# A lower bound for every wave function made of electron pairs in fixed orbitals: 6 electrons in 5 orbitals of the molecule CC1C[Si]1=O

The molecule C₃H₆OSi (SMILES CC1C[Si]1=O, with its heavy atoms numbered from the left). Bond lengths in Å: C3–Si 1.87; Si–O 1.51. We keep 6 electrons in 5 localized RHF/6-31G orbitals, and freeze the other 40. Filled in the mean field: 1 = σ(C3–Si), 2 = p(O), 3 = π(Si–O). Empty: 4 = π*(Si–O), 5 = σ*(C3–Si).

H = Σ h_pq E_pq + ½ Σ (pq|rs) (E_pq E_rs − δ_qr E_ps), where E_pq = a†_p↑ a_q↑ + a†_p↓ a_q↓. It is defined by these rounded integrals, in millihartree, with h_pq = h_qp and (pq|rs) = (qp|rs) = (rs|pq). Any others are zero.
h11 = −2010, h22 = −2719, h33 = −2637, h44 = −1859, h55 = −1577, h12 = 58, h14 = 1, h15 = 121, h25 = 181, h34 = 379, h35 = −1, h45 = 3
(11|11) = 553, (11|22) = 216, (11|33) = 224, (11|44) = 301, (11|55) = 468, (22|22) = 688, (22|33) = 580, (22|44) = 368, (22|55) = 278, (33|33) = 599, (33|44) = 389, (33|55) = 276, (44|44) = 379, (44|55) = 317, (55|55) = 439
(12|12) = 3, (13|13) = 3, (14|14) = 18, (15|15) = 114, (23|23) = 29, (24|24) = 9, (25|25) = 30, (34|34) = 106, (35|35) = 6, (45|45) = 25
(11|12) = 12, (11|14) = −1, (11|15) = 59, (11|25) = 33, (11|34) = 40, (11|45) = 1, (22|12) = −10, (22|15) = −45, (22|25) = −95, (22|34) = −157, (22|35) = 1, (33|12) = −10, (33|15) = −47, (33|25) = −70, (33|34) = −152, (33|35) = 1, (44|12) = −7, (44|15) = −48, (44|25) = −16, (44|34) = −17, (55|12) = 5, (55|15) = 37, (55|25) = 18, (55|34) = 18
(12|15) = 17, (13|14) = 7, (13|23) = −1, (13|24) = −1, (13|35) = −3, (13|45) = −8, (14|23) = −2, (14|24) = −1, (14|35) = −8, (14|45) = −20, (15|25) = 8, (15|34) = −4, (15|45) = 1, (23|24) = −13, (23|35) = −5, (23|45) = 6, (24|35) = 4, (25|34) = 44, (35|45) = 8

Proved bounds are rounded outwards, the gaps between them come from the printed numbers, and a number after “at most” is rounded up. Means, estimates and other approximate numbers below are rounded one at a time, so a list of them can miss its exact total in the last digit, and one that shows as zero may just be small.

Let E be the lowest energy of 6 electrons among states in which each of these orbitals is either empty or doubly occupied (seniority zero). They include perfect pairing, the antisymmetrized geminal power and pair coupled cluster in these orbitals, so a lower bound on E limits the expectation value of H in any of those wave functions.

## Pairs as hard-core bosons

Let b_p = a_p↓ a_p↑ and N_p = b_p†b_p, which is 0 or 1. The b of different orbitals commute, and b_p b_p† = 1 − N_p. On these states
H = Σ_p (2 h_pp + (pp|pp)) N_p + Σ_{p<q} (4 (pp|qq) − 2 K_pq) N_p N_q + Σ_{p<q} K_pq (b_p†b_q + b_q†b_p),
with K_pq = (pq|pq). Count departures from the mean-field state Φ by x_i = 1 − N_i for its filled orbitals and x_a = N_a for its empty ones. Then the first two sums are
D = −8882 + 1719 x1 + 1630 x2 + 1523 x3 + 627 x4 + 1073 x5 + 858 x1x2 + 890 x1x3 − 1168 x1x4 − 1644 x1x5 + 2262 x2x3 − 1454 x2x4 − 1052 x2x5 − 1344 x3x4 − 1092 x3x5 + 1218 x4x5

## A trial state

Moving a pair from i to a raises D by some Δ. If that were the only excitation, it would have the amplitude −t, with t = K/(Δ/2 + √(Δ²/4 + K²)), and would lower the energy by K t. These are the main ones.

| i → a | K | Δ | t | K t |
| --- | --- | --- | --- | --- |
| 1 → 4 | 18 | 1178 | 0.015 | 0.3 |
| 1 → 5 | 114 | 1148 | 0.098 | 11.2 |
| 2 → 4 | 9 | 803 | 0.011 | 0.1 |
| 2 → 5 | 30 | 1651 | 0.018 | 0.5 |
| 3 → 4 | 106 | 806 | 0.129 | 13.7 |
| 3 → 5 | 6 | 1504 | 0.004 | 0.0 |

Tuning the amplitudes numerically for the lowest energy gives
ψ = exp(−0.01 b4†b1 − 0.1 b5†b1 − 0.01 b4†b2 − 0.02 b5†b2 − 0.13 b4†b3) Φ.
Summing exactly over its 9 configurations gives ⟨x⟩ ≈ (0.010, 0.000, 0.017, 0.017, 0.010). D has the mean −8856.4 and the hops −51.2, both rounded up, so E ≤ −8907.6.

## A nearly linear bound on D

The squares will need a positive multiple of each x, so first get rid of most of D's products. They are large, but they are nearly those of the square of the total charge. With y_i = −x_i and y_a = x_a, the sum Σ y is zero, so we may subtract (Σ λ_p y_p)(Σ y). That takes λ_p + λ_q from the coefficient of each y_p y_q, and λ_p from that of x_p, as x² = x. If every y_p y_q had the same coefficient, taking each λ to be half of it would remove them all. In general we tune the λ numerically for the best final bound, together with the bounds on the products that remain. That tuning allows the square of any combination of the b, or of the b†, and not only the simpler squares in the next section. Tuning the λ, with general squares and nothing rounded, reaches a lower bound of about −8909.8 (computed, not proved). With
λ = (357, 501, 533, 811, 559),
D = −8882 + 1362 x1 + 1129 x2 + 990 x3 − 184 x4 + 514 x5 − 728 x1x5 + 1228 x2x3 − 142 x2x4 + 8 x2x5 − 152 x4x5
Keep each positive product k_ia x_i x_a whose filled and empty orbitals are joined by a hop, and drop the other positive products. Bound each negative one by its own x, using x_p (1 − x_q) ≥ 0:
−728 x1x5 ≥ −390 x1 − 338 x5, −142 x2x4 ≥ −142 x2, −152 x4x5 ≥ −152 x5
That leaves
D ≥ −8882 + 972 x1 + 987 x2 + 990 x3 − 184 x4 + 24 x5 + 8 x2x5

## Squares that vanish to first order

To first order in its amplitudes, a state like ψ is annihilated by B_i = b_i† + Σ_a t_ia b_a† and by B_a = b_a + Σ_i t_ia b_i. Subtract Σ z_p B_p†B_p from H. Subtract the square of b_i†b_a + t_ia too, with the weight k_ia, which uses up a kept product and costs k_ia t_ia². That removes the hop between i and a exactly if t_ia = K_ia/(z_i + z_a + k_ia). The squares of the B also contain z_p x_p + r_p (1 − x_p), where r_p = Σ_q z_q t_pq², which we round up, and the r are what lowers the bound. A hop c between two filled or two empty orbitals becomes a square when |c| (x_p + x_q) is added, so that is taken from the x too. The z should be as large as all this allows. Subtracting μ Σ y trades the filled orbitals' coefficients against the empty ones'. The numerically tuned value μ = −579 leaves room for
z = (398, 379, 388, 378, 585)
B1 = b1† + (18/776) b4† + (114/983) b5†
B2 = b2† + (9/757) b4† + (30/972) b5†
B3 = b3† + (106/766) b4† + (6/973) b5†
B4 = b4 + (18/776) b1 + (9/757) b2 + (106/766) b3
B5 = b5 + (114/983) b1 + (30/972) b2 + (6/973) b3

The squares' cross terms also change the hops between two filled or two empty orbitals, to c = K_pq − Σ_s z_s t_ps t_qs. The table below adds up their unrounded sizes for each orbital, and rounds up. The c are about
0.8 for 1–2, 1.4 for 1–3, 28.3 for 2–3, 23.5 for 4–5

| orbital | coefficient of x, with μ | z | r | sizes of its leftover hops | what is left |
| --- | --- | --- | --- | --- | --- |
| 1 | 393 | 398 | 8.08 | 2.2 | 0.88 |
| 2 | 408 | 379 | 0.62 | 29.1 | 0.52 |
| 3 | 411 | 388 | 7.27 | 29.7 | 0.57 |
| 4 | 395 | 378 | 7.7 | 23.5 | 1.2 |
| 5 | 603 | 585 | 5.73 | 23.5 | 0.23 |

No leftover is negative. The terms k t² add up to at most 0.01. Hence E ≥ −8882 − 8.08 − 0.62 − 7.27 − 7.7 − 5.73 − 0.01 = −8911.41.

The lower bound is at most 3.9 below the upper bound. Evaluating each nonnegative part in ψ shows where that slack lies.

| part | slack |
| --- | --- |
| the squares for the filled orbitals | 0.3 |
| the squares for the empty orbitals | 0.4 |
| the squares for the leftover hops | 1.3 |
| the squares of the b_i†b_a + t | 0.0 |
| the products that were dropped or bounded | 1.8 |
| the leftover terms in x, and rounding | 0.1 |

## Putting the other hops to work

A hop K between two filled or two empty orbitals was paid for by the plain square of b_p + b_q or its adjoint, which doesn't vanish on ψ. Use the square of B_p + B_q instead. It pays for part of the main hops as well, and should win back up to about K Σ_s (t_ps + t_qs)².

| hop | K | estimated gain |
| --- | --- | --- |
| 1–2 | 3 | 0.1 |
| 1–3 | 3 | 0.1 |
| 2–3 | 29 | 0.7 |
| 4–5 | 25 | 1.1 |

Do this for 1–2, 1–3, 2–3 and 4–5. So subtract Σ Z_pq B_p†B_q, where the matrix Z has z on its diagonal and these K off it, and is positive definite. The amplitudes must now solve Σ_j Z_ij t_ja + Σ_b t_ib Z_ba + k_ia t_ia = K_ia, and r_p = Σ t_pq Z_qs t_sp. With μ = −578, take
z = (398, 406, 416, 399, 606)
B1 = b1† + 0.0185 b4† + 0.113 b5†
B2 = b2† + 0.0055 b4† + 0.0289 b5†
B3 = b3† + 0.1297 b4† + 0.0015 b5†
B4 = b4 + 0.0185 b1 + 0.0055 b2 + 0.1297 b3
B5 = b5 + 0.113 b1 + 0.0289 b2 + 0.0015 b3

The squares' cross terms also change the hops between two filled or two empty orbitals, to c = K_pq − Z_pq − Σ t_ps Z_su t_uq. The table below adds up their unrounded sizes for each orbital, and rounds up. The c are about
−2.0 for 1–2, −1.4 for 1–3, −0.4 for 2–3, −1.1 for 4–5

| orbital | coefficient of x, with μ | z | r | sizes of its leftover hops | what is left |
| --- | --- | --- | --- | --- | --- |
| 1 | 394 | 398 | 7.98 | 3.5 | 0.48 |
| 2 | 409 | 406 | 0.53 | 2.5 | 1.03 |
| 3 | 412 | 416 | 6.73 | 1.9 | 0.83 |
| 4 | 394 | 399 | 7.21 | 1.2 | 1.01 |
| 5 | 602 | 606 | 5.45 | 1.2 | 0.25 |

No leftover is negative. Rounding the amplitudes leaves hops between filled and empty orbitals whose sizes add up to at most 0.16. The terms k t² add up to at most 0.01. Hence E ≥ −8882 − 7.98 − 0.53 − 6.73 − 7.21 − 5.45 − 0.16 − 0.01 = −8910.07.

The lower bound is at most 2.5 below the upper bound. Evaluating each nonnegative part in ψ shows where that slack lies.

| part | slack |
| --- | --- |
| the squares for the filled orbitals | 0.1 |
| the squares for the empty orbitals | 0.2 |
| the squares for the leftover hops | 0.1 |
| the squares of the b_i†b_a + t | 0.0 |
| the products that were dropped or bounded | 1.8 |
| the leftover terms in x, and rounding | 0.2 |
| rounding of the total and of the rows above | 0.1 |

## Testing a natural-orbital functional

Piris's functional PNOF7 prescribes the means of x_p x_q and b_p†b_q directly, without a wave function. Pair the orbitals as 1–5 and 3–4, and let φ_p = √(⟨x_p⟩(1 − ⟨x_p⟩)). The two orbitals of a pair are excited together, with ⟨b_i†b_a⟩ = −φ_i. Orbitals of different pairs are excited independently, and yet have ⟨b_p†b_q⟩ = −φ_p φ_q. With ⟨x⟩ = 0.011 and 0.018 for the pairs, which is near its minimum, and 0 for any other orbital, its energy is about −8908.3. That is above the proved bound, so this test doesn't rule these means out.

## Is the true ground state paired?

Now allow any state, and let E′ be the lowest energy of all. Diagonalizing numerically gives E′ ≈ −8916.18. That is below the lower bound on E, which suggests that the answer is no, but isn't a proof.

H is small enough to diagonalize numerically, so we use the ground state and its energy to choose a short trial state, allowing up to six configurations and 20 determinants in all. For an upper bound, mix these configurations, where |22↑↓0⟩ means a†_1↑ a†_1↓ a†_2↑ a†_2↓ a†_3↑ a†_4↓ acting on the vacuum, and so on:
φ1 = |22200⟩
φ2 = |22020⟩
φ3 = |02202⟩
φ4 = |2↑↑↓↓⟩ − |2↑↓↑↓⟩ − |2↓↑↓↑⟩ + |2↓↓↑↑⟩
φ5 = |22↑↓0⟩ − |22↓↑0⟩
φ6 = |2↑02↓⟩ − |2↓02↑⟩
The determinant |22200⟩ has the energy −2·2010 − 2·2719 − 2·2637 + 553 + 688 + 599 + 4·216 + 4·224 + 4·580 − 2·3 − 2·3 − 2·29 = −8882. By the Slater–Condon rules, the lower triangle of ⟨φi|H + 8882|φj⟩ is
φ1: 0
φ2: 106, 806
φ3: 114, 0, 1148
φ4: 168, 164, 0, 4850
φ5: −2, 268, 0, 206, 818
φ6: 0, 206, 0, 1194, 168, 3686
Take ψ′ = 50 φ1 − 7 φ2 − 5 φ3 − 2 φ4 + 2 φ5 + φ6. Then ⟨ψ′|H + 8882|ψ′⟩ = −82196 and ⟨ψ′|ψ′⟩ = 2600, so E′ ≤ −8882 − 82196/2600 ≤ −8913.6.

That is below the bound on E, so every paired wave function in these orbitals misses the true energy by at least 3.5.

## Result

So, rounding outwards, −8910.1 ≤ E ≤ −8907.6 is proved for this Hamiltonian. The window is 2.5 millihartree wide, against the 25.6 by which the upper bound lies below the mean-field determinant. Diagonalizing in floating point gives E ≈ −8907.7, which isn't part of the proof.